Anisotropic two-photon Rabi model: bounds on ⟨σz⟩

A doublet (σz = ±1, σ₊ = σ₋† = |↑⟩⟨↓|) couples to an untruncated oscillator a. In units of a's quantum,
H = a†a + 0.5σz + 0.1(a²σ₊ + a†²σ₋) + 0.2(a†²σ₊ + a²σ₋).
Enclose ⟨σz⟩ in the lowest of the states that H connects to |0,↓⟩ (no quanta).

Bounds are rounded outwards (lower ones down, upper ones up), and pivots are rounded down. Widths come from the printed numbers.

a²σ₊ annihilates |0,↓⟩, and a†²σ₊ and a†²σ₋ alternately generate |0,↓⟩, |2,↑⟩, |4,↓⟩, |6,↑⟩, |8,↓⟩, …. In this chain d(n) = ⟨n|H|n⟩ and β(n) = ⟨n−1|H|n⟩², counting sites from 0.
|4j,↓⟩: d(2j) = 4j − 0.5, β(2j) = 0.01(4j)(4j−1).
|4j+2,↑⟩: d(2j+1) = (4j+2) + 0.5 = 4j + 2.5, β(2j+1) = 0.04(4j+2)(4j+1).
Thus d = −0.5, 2.5, 3.5, 6.5, 7.5, 10.5, 11.5, 14.5, … and β = 0, 0.08, 0.12, 1.2, 0.56, 3.6, 1.32, 7.28, ….

The lowest state is a trial state for H + εσz, whose lowest level therefore obeys E(ε) ≤ E(0) + ε⟨σz⟩. So E(0) is needed from above, and E(±ε) from below. The state ψ = (100, −9, 1) has Σψ² = 10082 and Σdψ² = −5000 + 202.5 + 3.5 = −4794, and the links subtract 2(900√0.08 + 9√0.12) ≥ 515.3, so ⟨H⟩ ≤ (−4794 − 515.3)/10082 ≤ −0.5266. Its own value of σz, (−10000 + 81 − 1)/10082 ≈ −0.984, is no bound.

For ε = 0.05, d(2j) = 4j − 0.55 and d(2j+1) = 4j + 2.55. For any weight q > 0, a link can lower the energy by at most qψ(n)² + (β/q)ψ(n−1)², by a completed square. So H ≥ diag R, with R(n) = d(n) − q(n) − β(n+1)/q(n+1) and q(0) = 0. The weights q(2j) = 0.8(4j) and q(2j+1) = 0.8(4j+2) give
R(2j) = 4j − 0.55 − 0.8(4j) − 0.05(4j+1) = 0.6j − 0.6,
R(2j+1) = 4j + 2.55 − 0.8(4j+2) − 0.0125(4j+3) = 0.75j + 0.9125.
Beyond site 3, R(n) ≥ R(4) = 0.6 ≥ x = −0.576, so there the pivots of H − x, eliminated inwards by p(n) = d(n) − x − β(n+1)/p(n+1), are at least q(n). From q(4) = 6.4, rounding down:
p(3): 7.126 − 0.56/6.4 → 7.0385
p(2): 4.026 − 1.2/7.0385 → 3.8555
p(1): 3.126 − 0.12/3.8555 → 3.0948
p(0): 0.026 − 0.08/3.0948 → 0.0001
All are positive, so E(0.05) ≥ −0.576.

For ε = −0.05, d(2j) = 4j − 0.45 and d(2j+1) = 4j + 2.45. The same q gives R(2j) = 0.6j − 0.5 and R(2j+1) = 0.75j + 0.8125. Beyond site 3, R(n) ≥ R(4) = 0.7 ≥ x = −0.4778, and from q(4) = 6.4:
p(3): 6.9278 − 0.56/6.4 → 6.8403
p(2): 4.0278 − 1.2/6.8403 → 3.8523
p(1): 2.9278 − 0.12/3.8523 → 2.8966
p(0): 0.0278 − 0.08/2.8966 → 0.0001
So E(−0.05) ≥ −0.4778.

Hence ⟨σz⟩ ≥ (−0.576 + 0.5266)/0.05 = −0.988 and ⟨σz⟩ ≤ (−0.5266 + 0.4778)/0.05 = −0.976. With more digits in the energies:
last site kept | ε | lower | upper | width/range of σz
1 | ±0.1 | −0.9867 | −0.9777 | 0.0045
1 | ±0.01 | −1.016 | −0.949 | 0.034
1 | ±0.001 | −1.32 | −0.65 | 0.34
3 | ±0.1 | −0.9835 | −0.9810 | 0.0013
3 | ±0.01 | −0.98246 | −0.98219 | 1.4e-4
3 | ±0.001 | −0.98250 | −0.98215 | 1.8e-4
5 | ±0.1 | −0.9835 | −0.9810 | 0.0013
5 | ±0.01 | −0.98245 | −0.98220 | 1.3e-4
5 | ±0.001 | −0.982337 | −0.982313 | 1.2e-5

The curvature −E″(0) ≈ 0.023 adds about 0.023|ε| to the width at small ε, while errors in the energies are divided by |ε|. From the row with last site 5 and ε = ±0.001, −0.982337 ≤ ⟨σz⟩ ≤ −0.982313.